Temple and Schur bounds for Ni₃Cu₂ as a strip of 3 edge-sharing triangles

Sites 1, 3, 5 are Ni²⁺ (s = 1); sites 2, 4 are Cu²⁺ (s = 1/2). H = Σ J Sᵢ·Sⱼ over 7 bonds (model values, cm⁻¹):
J = 60 on 4–5
J = 40 on 1–2, 2–3, 3–4
J = 12 on 2–4
J = 8 on 1–3
J = 7 on 3–5
Bound E(S), the lowest energy of total spin S, and find the ground state's spin.

Bounds are rounded outwards (lower ones down, upper ones up), and the squared elements w and the terms of Schur's sum are rounded up. Errors and differences come from the printed numbers.

With S(…) summing spins, H is H₀ = 8 S₁·S₃ + 40 S(1,3)·S₂ + 60 S₄·S₅ plus V = 12 S₂·S₄ + 40 S₃·S₄ + 7 S₃·S₅. If S(1,3), S(1,2,3) and S(4,5) have spins a, b and c, H₀ has Kambe's levels ε = −16 a(a+1) + 20 b(b+1) + 30 c(c+1) − 113.5. Piece by piece,
  7 S₃·S(4,5) ≥ −7×1×(3/2 + 1) = −17.5
  12 S₄·S(2,3) ≥ −12×(1/2)×(3/2 + 1) = −15
  21 S₃·S₄ ≥ −21×(1/2)×(1 + 1) = −21
Pairs in several pieces get their full J: 21 + 12 + 7 = 40 on 3–4. So V ≥ −17.5 − 15 − 21 = −53.5.

By Weyl, a sector's nth level is at least its nth ε − 53.5; ρ is this bound for n = 2. Its first Kambe state has ⟨H⟩ = η ≥ E, where each bond of V adds J × projection factors × the dot product of the groups it joins. V's squared elements w to other states follow from 6j symbols, and only nonzero ones are listed. Temple gives E ≥ η − Σw/(ρ − η) if η < ρ. The Schur complement gives E ≥ L if L < ρ and Σ w/(ε − 53.5 − L) ≤ η − L.

S = 2, 8 multiplets: (a, b, c) = (2, 3/2, 1/2) at ε = −112, (1, 3/2, 1/2) at −48, (2, 3/2, 3/2) at −22, (1, 1/2, 3/2) at −18, …
  η = −112 + 12×(−1/5)×(−1/3)×(3/4) + 40×(3/5)×(−1/3)×(3/4) + 7×(3/5)×(4/3)×(3/4) = −113.2, and ρ = −101.5.
  To (1, 3/2, 1/2) at −48: w = (40 − 4×7)²×1/720 = 0.2
  To (2, 3/2, 3/2) at −22: w = (12 − 3×40 + 3×7)²×1/25 = 302.76
  To (1, 1/2, 3/2) at −18: w = (40 − 7)²×5/36 = 151.25
  To (2, 5/2, 1/2) at −12: w = (2×12 − 40 + 4×7)²×1/150 = 0.96
  To (1, 3/2, 3/2) at 42: w = (40 − 7)²×1/45 = 24.2
  To (2, 5/2, 3/2) at 78: w = (2×12 − 40 + 7)²×7/300 = 1.89
  Temple: E ≥ −113.2 − 481.26/11.7 ≥ −154.34.
  Schur: L = −122.81 works, as 0.2/21.31 + 302.76/47.31 + 151.25/51.31 + 0.96/57.31 + 24.2/111.31 + 1.89/147.31 ≤ 0.01 + 6.4 + 2.948 + 0.017 + 0.218 + 0.013 = 9.606 ≤ 9.61.

S = 1, 9 multiplets: (a, b, c) = (2, 3/2, 1/2) at ε = −112, (1, 1/2, 1/2) at −108, (0, 1/2, 1/2) at −76, (1, 3/2, 1/2) at −48, …
  η = −112 + 12×(−1/5)×(−1/3)×(−5/4) + 40×(3/5)×(−1/3)×(−5/4) + 7×(3/5)×(4/3)×(−5/4) = −110, and ρ = −161.5.
  To (1, 1/2, 1/2) at −108: w = (40 − 4×7)²×5/162 < 4.445
  To (1, 3/2, 1/2) at −48: w = (40 − 4×7)²×5/1296 < 0.5556
  To (2, 3/2, 3/2) at −22: w = (12 − 3×40 + 3×7)²×1/45 = 168.2
  To (1, 1/2, 3/2) at −18: w = (40 − 7)²×5/324 < 16.81
  To (1, 3/2, 3/2) at 42: w = (40 − 7)²×1/81 < 13.45
  To (2, 5/2, 3/2) at 78: w = (2×12 − 40 + 7)²×1/20 = 4.05
  Temple fails, as η ≥ ρ.
  Schur: L = −161.6 works, as 4.445/0.1 + 0.5556/60.1 + 168.2/86.1 + 16.81/90.1 + 13.45/150.1 + 4.05/186.1 ≤ 44.45 + 0.01 + 1.954 + 0.187 + 0.09 + 0.022 = 46.713 ≤ 51.6.

S = 0, 4 multiplets: (a, b, c) = (1, 1/2, 1/2) at ε = −108, (0, 1/2, 1/2) at −76, (2, 3/2, 3/2) at −22, (1, 3/2, 3/2) at 42.
  η = −108 + 12×(−1/3)×(−1/3)×(−3/4) + 40×(2/3)×(−1/3)×(−3/4) + 7×(2/3)×(4/3)×(−3/4) = −107, and ρ = −129.5.
  To (0, 1/2, 1/2) at −76: w = (40 − 4×7)²×1/18 = 8
  To (2, 3/2, 3/2) at −22: w = (40 − 7)²×5/18 = 302.5
  To (1, 3/2, 3/2) at 42: w = (2×12 − 40 + 7)²×1/18 = 4.5
  Temple fails, as η ≥ ρ.
  Schur: L = −129.97 works, as 8/0.47 + 302.5/54.47 + 4.5/118.47 ≤ 17.022 + 5.554 + 0.038 = 22.614 ≤ 22.97.

Diagonalization certifies −119.2754 ≤ E(2) ≤ −119.2753. Errors from that upper end, relative to η − E ≈ −113.2 + 119.2753 = 6.0753, with Schur and Ritz keeping the lowest Kambe states exactly:
  Weyl: ≥ −165.5 (761%)
  Temple: ≥ −154.34 (577%)
  1 state: ≥ −122.81 (58%), ≤ −113.2 (100%)
  2 states: ≥ −122.88 (59%), ≤ −113.20 (100%)
  3 states: ≥ −122.37 (51%), ≤ −116.70 (42%)
  5 states: ≥ −119.364 (1.5%), ≤ −119.12 (2.6%)
  7 states: ≥ −119.2756 (<0.01%), ≤ −119.2743 (0.016%)
Schur's bound holds at every size, but need not rise with it.
With the true second level, about −59.49, in place of ρ, Temple's formula would give −113.2 − 481.26/53.71 ≈ −122.16, an error of 47%.

For other spins Weyl gives E(3) ≥ −75.5 from (2, 3/2, 3/2), E(4) ≥ 24.5 from (2, 5/2, 3/2). That leaves S = 0, 1 and 2 open. With every sector diagonalized, E(2) ≤ −119.2753 and any other spin has E ≥ −117.213, so 2 is lowest, by at least 2.0623 cm⁻¹.